Closed-form bounds for a C₂₂H₁₆ hydrocarbon with four hexagons in the Hubbard model

The molecule is C₂₂H₁₆, with the SMILES C=Cc1ccc(-c2ccc3ccc4ccccc4c3c2)cc1. Its 22 carbons, numbered in that order, have one π orbital each, and the 25 bonds are 1–2–…–20, 21–22, 3–22, 6–21, 7–20, 10–19 and 13–18. The Hamiltonian is H = −t Σ hᵢⱼ + U Σ nᵢ↑nᵢ↓, where hᵢⱼ = Σσ (c†ᵢσ cⱼσ + h.c.) hops along a bond. Here t = 1 and U = 1, so energies are in units of t.

We bracket E₀, the lowest energy of this finite lattice model with 22 π electrons, from the bond graph and its spectrum. Working figures are rounded, while bounds come from interval arithmetic.

Bounds are rounded outwards (lower ones down, upper ones up), and working figures to the nearest. Gaps and percentages come from the printed bounds, and a percentage after “at least” is rounded down.

The graph is bipartite, with the 11 atoms 1, 3, 5, 7, 9, 11, 13, 15, 17, 19 and 21 on one sublattice and 11 on the other, so by Lieb's theorem the ground state has spin 0. Its adjacency matrix A has no zero eigenvalues, and the eigenvalues are ±x, where y = x² solves y¹¹ − 25y¹⁰ + 265y⁹ − … − 100 = 0. So x = 2.4680, 2.2395, 1.9663, 1.6808, 1.4142, 1.2799, 1.0958, 1, 0.7701, 0.7249 and 0.4944. Dropping the repulsion gives E₀ ≥ −2Σx ≥ −30.268.

Langer and Mattis's bound splits H − 5.5 by spin, into two copies of Tσ + 0.25Σsᵢ(nᵢσ − ½), where Tσ is one spin's hopping and sᵢ = 2nᵢ,−σ − 1 = ±1 is conserved. With s the diagonal matrix of those signs, each is at least −½tr√(A² + 0.0625 − 0.25(As + sA)). Changing sign on one sublattice reverses only the last term, so by concavity it can be dropped:
E₀ ≥ 5.5 − tr√(A² + 0.0625) ≈ 5.5 − 2(2.4806 + 2.2534 + 1.9821 + 1.6993 + 1.4361 + 1.3041 + 1.1240 + 1.0308 + 0.8097 + 0.7668 + 0.5540) = −25.3818, and the certified bound is E₀ ≥ −25.382.

Counting closed walks avoids the eigenvalues. From tr A² = 50, Jensen's inequality gives E₀ ≥ 5.5 − 22√(25/11 + 0.0625) ≥ −28.120. The graph has 25 bonds, 35 two-bond paths, 49 three-bond paths, seven three-armed stars and four 6-cycles, so tr A⁴ = 2×25 + 4×35 = 190 and tr A⁶ = 2×25 + 12×35 + 6×49 + 12×7 + 12×4 = 896. The Gauss rule with these moments of y = x² has nodes at the roots of 140y² − 851y + 725, 1.0247 and 5.0539, with weights 15.1855 and 6.8145. It can only overestimate √(y + 0.0625), whose fourth derivative is negative, so E₀ ≥ −25.748, which recovers 87% of the 2.738 that Jensen lost.

From above, the free determinant has double occupancy 1/4 on each atom, so E₀ ≤ 5.5 − 2Σx ≤ −24.767.

The free determinant Φ can also be mixed with Σ(nᵢ↑ − ½)(nᵢ↓ − ½)Φ. Φ's bond orders pᵢⱼ = (sign A)ᵢⱼ are 0.907 (1–2), 0.413 (2–3), 0.602 (3–4), 0.692 (4–5), 0.607 (5–6), 0.381 (6–7), 0.574 (7–8), 0.647 (7–20), 0.720 (8–9), 0.567 (9–10), 0.512 (10–11), 0.536 (10–19), 0.771 (11–12), 0.506 (12–13), 0.575 (13–14), 0.542 (13–18), 0.707 (14–15), 0.623 (15–16), 0.701 (16–17), 0.591 (17–18), 0.458 (18–19) and 0.602 (19–20) up to symmetry. Before rounding, they have Σp⁴ = 4.170 over all pairs and Σp³ = 6.118 over bonds. By Wick's theorem the new state has norm² v = (22 + 2×4.170)/16 = 1.896, and lies (30.268 + 2×6.118)/(4v) = 5.604 above Φ. This two-state mixture has about −24.768 + 2.802 − √(2.802² + v), and gives E₀ ≤ −25.088.

With the two-state mixture, −25.382 ≤ E₀ ≤ −25.088, a gap of 1.2% of that state's binding energy from separate atoms. A matrix-product state of bond dimension 200 reaches −25.134, so at least 15% of that gap is on the upper side. The ground state is also a trial state at any other U′, with energy E₀ + (U′ − 1)D, where D = Σ⟨nᵢ↑nᵢ↓⟩. Langer and Mattis's bound is −27.675 at U′ = 0.5 and −21.588 at U′ = 2, so (−21.588 + 25.134)/1 ≤ D ≤ (−25.134 + 27.675)/0.5. The mean double occupancy D/22 therefore lies between 0.161 and 0.231.